A lower bound from overlapping impurity models for a 12-site piece of the triangular lattice in the Hubbard model

The sites, with one orbital each, lie on a triangular grid:

 1   2   3   4   5   6
   7   8   9      10  11
        12

The 19 nearest-neighbour bonds are 1–2–3–4–5–6, 7–8–9, 10–11, 1–7, 2–7, 2–8, 3–8, 3–9, 4–9, 5–10, 6–10, 6–11, 8–12 and 9–12. The Hamiltonian is H = −t Σ hᵢⱼ + U Σ nᵢ↑nᵢ↓, where hᵢⱼ = Σσ (c†ᵢσ cⱼσ + h.c.) hops along a bond. Here t = 1 and U = 3, so energies are in units of t.

We bound E₀, the lowest energy of this finite lattice model with 13 electrons, by writing H as small impurity models plus free electrons.

Bounds are rounded outwards (lower ones down, upper ones up). Gaps and their percentages come from the printed numbers.

The one-electron levels are −3.592, −2.642, −1.853, −0.837, −0.116, 0.353, 0.806, 1, 1.252, 1.759, 1.783 and 2.087, so 13 free electrons leave an open shell, with one in the orbital at 0.806. The best determinant found gives −6.452 and a Lanczos vector of spin 1/2 over 731,808 determinants gives E₀ ≤ −7.555. The difference, 1.103, serves as the correlation energy.

Let P be the spin-summed density matrix of free electrons at a temperature τ. For τ = 1, the best of seven tried for single sites, the chemical potential is 0.47 and the occupations, each rounded from its full value, are 1.97, 1.91, 1.82, 1.57, 1.28, 1.06, 0.83, 0.74, 0.63, 0.43, 0.42 and 0.33. In P, site i is tied to just one other orbital, its bath fᵢ ∝ Σ Pᵢⱼcⱼ over j ≠ i. Since 3n↑n↓ = 1.5(n − 1)² + 1.5(n − 1), we take from H, for each site, the two-orbital piece 1.5(nᵢ − 1)² − vΣσ(c†ᵢσfᵢσ + h.c.) + a(nᵢ − 1) + b(Σσ f†ᵢσfᵢσ − 1), with fᵢ normalized. What remains has no interaction, and the lowest energies of all the parts add up to a lower bound, although the fᵢ overlap. A piece's lowest energy is taken over all electron numbers. Below, fᵢ is row i of 100P, rounded and without its smallest entries, for the first of the equivalent sites; v, a and b are tuned; and the slack is the piece's mean in the symmetry-averaged trial state less its bound.

sites | fᵢ ∝ | v | a | b | energy ≥ | slack
1 | 35c₇ + 34c₂ − 8c₈ − 6c₃ − 3c₉ − 2c₁₂ | 0.48 | −0.89 | −0.3 | −0.5064 | 0.166
2 | 34c₁ + 32c₃ + 31c₇ + 28c₈ − 9c₉ − 7c₁₂ − 5c₄ | 0.7 | −0.6 | −0.56 | −0.8414 | 0.130
3 | 33c₄ + 32c₂ + 29c₉ + 26c₈ − 10c₁₂ − 8c₇ − 6c₁ − 3c₅ | 0.69 | −0.74 | −0.53 | −0.8296 | 0.110
4 | 37c₅ + 33c₃ + 33c₉ − 9c₈ − 7c₁₂ − 5c₂ − 4c₆ − 4c₁₀ − 4c₁₁ − 3c₇ | 0.6 | −0.77 | −0.35 | −0.6845 | 0.118
5 | 37c₄ + 32c₆ + 32c₁₀ − 9c₁₁ − 3c₃ − 3c₈ − 3c₉ | 0.59 | −0.83 | −0.41 | −0.6699 | 0.113
6, 10 | 34c₁₁ + 32c₅ + 32c₁₀ − 4c₄ | 0.65 | −0.71 | −0.49 | −0.7622 | 0.089
7 | 35c₁ + 31c₂ + 31c₈ − 8c₃ − 6c₉ − 3c₄ − 3c₁₂ | 0.58 | −0.75 | −0.41 | −0.6503 | 0.172
8 | 34c₁₂ + 31c₇ + 28c₂ + 28c₉ + 26c₃ − 9c₄ − 8c₁ − 3c₅ | 0.67 | −0.52 | −0.53 | −0.7857 | 0.152
9 | 35c₁₂ + 33c₄ + 29c₃ + 28c₈ − 9c₂ − 6c₇ − 3c₁ − 3c₅ | 0.73 | −0.65 | −0.59 | −0.8954 | 0.109
11 | 34c₆ + 34c₁₀ − 9c₅ − 4c₄ | 0.47 | −0.84 | −0.29 | −0.4833 | 0.111
12 | 35c₉ + 34c₈ − 10c₃ − 7c₂ − 7c₄ − 3c₇ − 2c₁ | 0.48 | −0.86 | −0.3 | −0.5018 | 0.122

The 12 pieces add up to at least −8.3727. H's one-body matrix less theirs has eigenvalues e = 0.0638, 0.8031, 1.0296, 1.0653, 1.1260, 1.1327, 1.1334, 1.1354, 1.3365, 1.6275, 1.7104 and 1.9562, and the remainder is Σ e(n − 1) over those orbitals, plus (U/2)(13 − 12) = 1.5. With 13 electrons Σ e(n − 1) is at least −2.546, so E₀ ≥ 1.5 − 2.546 − 8.3727 = −9.4187. The 12 pieces' slacks add up to 1.481, which is 79% of the 1.8637 between this and the upper bound.

With P unrounded, τ sets how far the baths reach. A piece can also be a bond with its baths (orthogonalized to it and each other), any one-body terms and tuned shares of U. Each bound is found and verified in about 0.3 s for sites and 2.4 s for bonds, and gaps are shares of the correlation energy.

τ | neighbours' share of Σ Pᵢⱼ², i ≠ j | E₀ ≥ from 12 sites | gap | E₀ ≥ from 19 bonds | gap
0.1 | 76% | −10.171 | 237% | −8.811 | 114%
0.2 | 79% | −10.007 | 222% | −8.774 | 111%
0.3 | 82% | −9.878 | 211% | −8.739 | 107%
0.5 | 89% | −9.601 | 185% | −8.677 | 102%
0.7 | 93% | −9.423 | 169% | −8.640 | 98%
1 | 96% | −9.316 | 160% | −8.604 | 95%
2 | 99% | −9.328 | 161% | −8.648 | 99%

Without baths, the bounds and gaps are −13.382 (528%) for sites, −12.254 (426%) for bonds, −10.137 (234%) for triples and −8.984 (130%) for connected sets of four. At best, −8.604 ≤ E₀ ≤ −7.555. At other U, the best of those temperatures give:

U | best determinant | E₀ ≤ | τ | E₀ ≥ from sites | gap | τ | E₀ ≥ from bonds | gap
0.5 | −14.7541 | −14.7912 | 0.1 | −15.0514 | 701% | 0.1 | −14.8930 | 274%
1 | −12.954 | −13.105 | 0.1 | −13.758 | 432% | 0.1 | −13.377 | 180%
2 | −9.525 | −10.142 | 1 | −11.351 | 196% | 0.2 | −10.820 | 110%
4 | −3.982 | −5.305 | 2 | −7.551 | 170% | 2 | −6.659 | 102%
8 | 2.525 | 1.272 | 2 | −1.871 | 251% | 2 | −0.522 | 143%